A local average in the hard-core lattice gas on a two-dimensional net with coordination 2 and 4

The infinite net has sites A, B and C in each cell (x,y). The bonds are A–B, A–B(0,−1), A–B(0,1), A–C(−1,0), B–C and their translates, where a bare letter means cell 0. Each site holds n = 0 or 1 particles. The Boltzmann weight has a factor (1 − nᵢnⱼ) for each bond. Bound ⟨nᵢ⟩ on site A, averaged over the lattice's symmetries, in any periodic Gibbs state.

Bounds are rounded outwards (lower ones down, upper ones up), and the gaps between them come from the printed numbers.

Averaging over lattice symmetries keeps a state Gibbs. In a Gibbs state any finite set of free sites has Boltzmann probabilities given its boundary (the Dobrushin–Lanford–Ruelle equations), but the boundary's distribution is unknown. So any quantity's average lies between its least and greatest conditional mean, and terms that average to zero by symmetry may be added to it first. The tables give these conditional means, with one boundary state for each distinct row of means, and in each ⟨X⟩ is the wanted average. Boundary states that break an exclusion, or leave the free sites no allowed state, cannot occur and are left out.

Let site 0 = A be free, with the boundary 1 = B, 2 = B(0,−1), 3 = B(0,1), 4 = C(−1,0). Take X = n₀ and Y = n₁. By symmetry ⟨X⟩ = ⟨Y⟩.
boundary | odds 0:1 | X | Y | X − (X − Y) | X − (1/3)(X − Y)
0000 | 1:1 | 1/2 | 0 | 0 | 1/3
0001 | 1:0 | 0 | 0 | 0 | 0
1000 | 1:0 | 0 | 1 | 1.000 | 1/3
X − (X − Y) is least at 0000 and 0001, so ⟨X⟩ ≥ 0. X − (1/3)(X − Y) is greatest at 0000 and 1000, so ⟨X⟩ ≤ 1/3.

Let sites 0 = C(−1,0) and 1 = A be free, with the boundary 2 = B(−1,0), 3 = B, 4 = B(0,−1), 5 = B(0,1). Take X = n₁, Y = (n₂ + n₃ + n₄ + n₅)/4 and V = n₂. By symmetry ⟨X⟩ = ⟨Y⟩ and ⟨X⟩ = ⟨V⟩.
boundary | odds 00:01:10 | X | Y | V | X − (2/3)(X − Y) + (1/6)(X − V) | X − (8/21)(X − Y) + (5/21)(X − V)
0000 | 1:1:1 | 1/3 | 0 | 0 | 1/6 | 2/7
0001 | 1:0:1 | 0 | 1/4 | 0 | 1/6 | 0.095
0011 | 1:0:1 | 0 | 1/2 | 0 | 0.333 | 0.190
0111 | 1:0:1 | 0 | 3/4 | 0 | 0.500 | 2/7
1000 | 1:1:0 | 1/2 | 1/4 | 1 | 0.250 | 2/7
1001 | 1:0:0 | 0 | 1/2 | 1 | 1/6 | −0.048
1011 | 1:0:0 | 0 | 3/4 | 1 | 0.333 | 0.048
1111 | 1:0:0 | 0 | 1 | 1 | 0.500 | 0.143
X − (2/3)(X − Y) + (1/6)(X − V) is least at 0000, 0001 and 1001, so ⟨X⟩ ≥ 1/6. X − (8/21)(X − Y) + (5/21)(X − V) is greatest at 0000, 0111 and 1000, so ⟨X⟩ ≤ 2/7.

Let sites 0 = C(−1,0), 1 = A and 2 = B be free, with the boundary 3 = B(−1,0), 4 = B(0,−1), 5 = B(0,1), 6 = A(0,1), 7 = A(0,−1), 8 = C. Take X = n₁, Y = (n₄ + n₅)/2, V = n₂ and W = n₃. By symmetry ⟨X⟩ = ⟨Y⟩, ⟨X⟩ = ⟨V⟩ and ⟨X⟩ = ⟨W⟩.
boundary | odds 000:001:010:100:101 | X | Y | V | W | X − (1/3)(X − Y) − (1/6)(X − V) | X − (1/8)(X − Y) − (1/4)(X − V) + (1/8)(X − W)
000000 | 1:1:1:1:1 | 1/5 | 0 | 2/5 | 0 | 1/6 | 1/4
000001 | 1:0:1:1:0 | 1/3 | 0 | 0 | 0 | 1/6 | 1/4
001000 | 1:1:0:1:1 | 0 | 1/2 | 1/2 | 0 | 0.250 | 0.188
001001 | 1:0:0:1:0 | 0 | 1/2 | 0 | 0 | 1/6 | 0.063
011000 | 1:1:0:1:1 | 0 | 1 | 1/2 | 0 | 0.417 | 1/4
011001 | 1:0:0:1:0 | 0 | 1 | 0 | 0 | 0.333 | 0.125
100000 | 1:1:1:0:0 | 1/3 | 0 | 1/3 | 1 | 0.222 | 0.208
100001 | 1:0:1:0:0 | 1/2 | 0 | 0 | 1 | 0.250 | 1/4
101000 | 1:1:0:0:0 | 0 | 1/2 | 1/2 | 1 | 0.250 | 0.063
101001 | 1:0:0:0:0 | 0 | 1/2 | 0 | 1 | 1/6 | −0.063
111000 | 1:1:0:0:0 | 0 | 1 | 1/2 | 1 | 0.417 | 0.125
111001 | 1:0:0:0:0 | 0 | 1 | 0 | 1 | 0.333 | 0
X − (1/3)(X − Y) − (1/6)(X − V) is least at 000000, 000001 and two other rows, so ⟨X⟩ ≥ 1/6. X − (1/8)(X − Y) − (1/4)(X − V) + (1/8)(X − W) is greatest at 000000, 000001 and two other rows, so ⟨X⟩ ≤ 1/4.

Using every such identity gives a linear program for the boundary states' probabilities. Each row below adds one set of free sites, which replaces any that it contains. Gaps are relative to |⟨nᵢ⟩|, which is 0.206 at the last row's midpoint.
region added | unknowns | ⟨nᵢ⟩ ≥ | ⟨nᵢ⟩ ≤ | gap | time
each single site | 15 | 0.111 | 0.334 | 108% | 0.01 s
C(−1,0), A | 12 | 0.166 | 0.286 | 58% | <0.01 s
A, B | 26 | 0.166 | 0.251 | 41% | 0.01 s
B(0,−1), A | 52 | 0.166 | 0.236 | 34% | 0.02 s
B(−1,0), C(−1,0), A | 64 | 0.166 | 0.236 | 34% | 0.02 s
C(−1,0), A, B | 74 | 0.171 | 0.231 | 29% | 0.03 s
C(−1,0), A, B, C | 64 | 0.171 | 0.231 | 29% | 0.03 s
C(−1,0), A, B, C(−1,1), A(0,1) | 134 | 0.190 | 0.221 | 15% | 0.06 s
C(−1,0), A, B, C, C(−1,1), A(0,1) | 120 | 0.191 | 0.221 | 15% | 0.06 s
C(−1,0), A, C(−1,1), A(0,1), B(0,1), C(−1,2), A(0,2) | 264 | 0.196 | 0.215 | 9.2% | 0.2 s

In row 10, the range is [0.000, 0.501] from one region and its own symmetries alone, [0.174, 0.231] with identities between single sites and [0.195, 0.216] with those between pairs. The largest shifts, in total variation, that each neighbour alone can cause in a site's distribution sum to as much as 4×1/2 = 2.00, so Dobrushin's criterion does not apply. With an added weight w^(nᵢ) for each site, row 10 gives [0.185, 0.199] at w = 4/5, [0.189, 0.205] at w = 7/8, [0.202, 0.225] at w = 8/7 and [0.206, 0.232] at w = 5/4.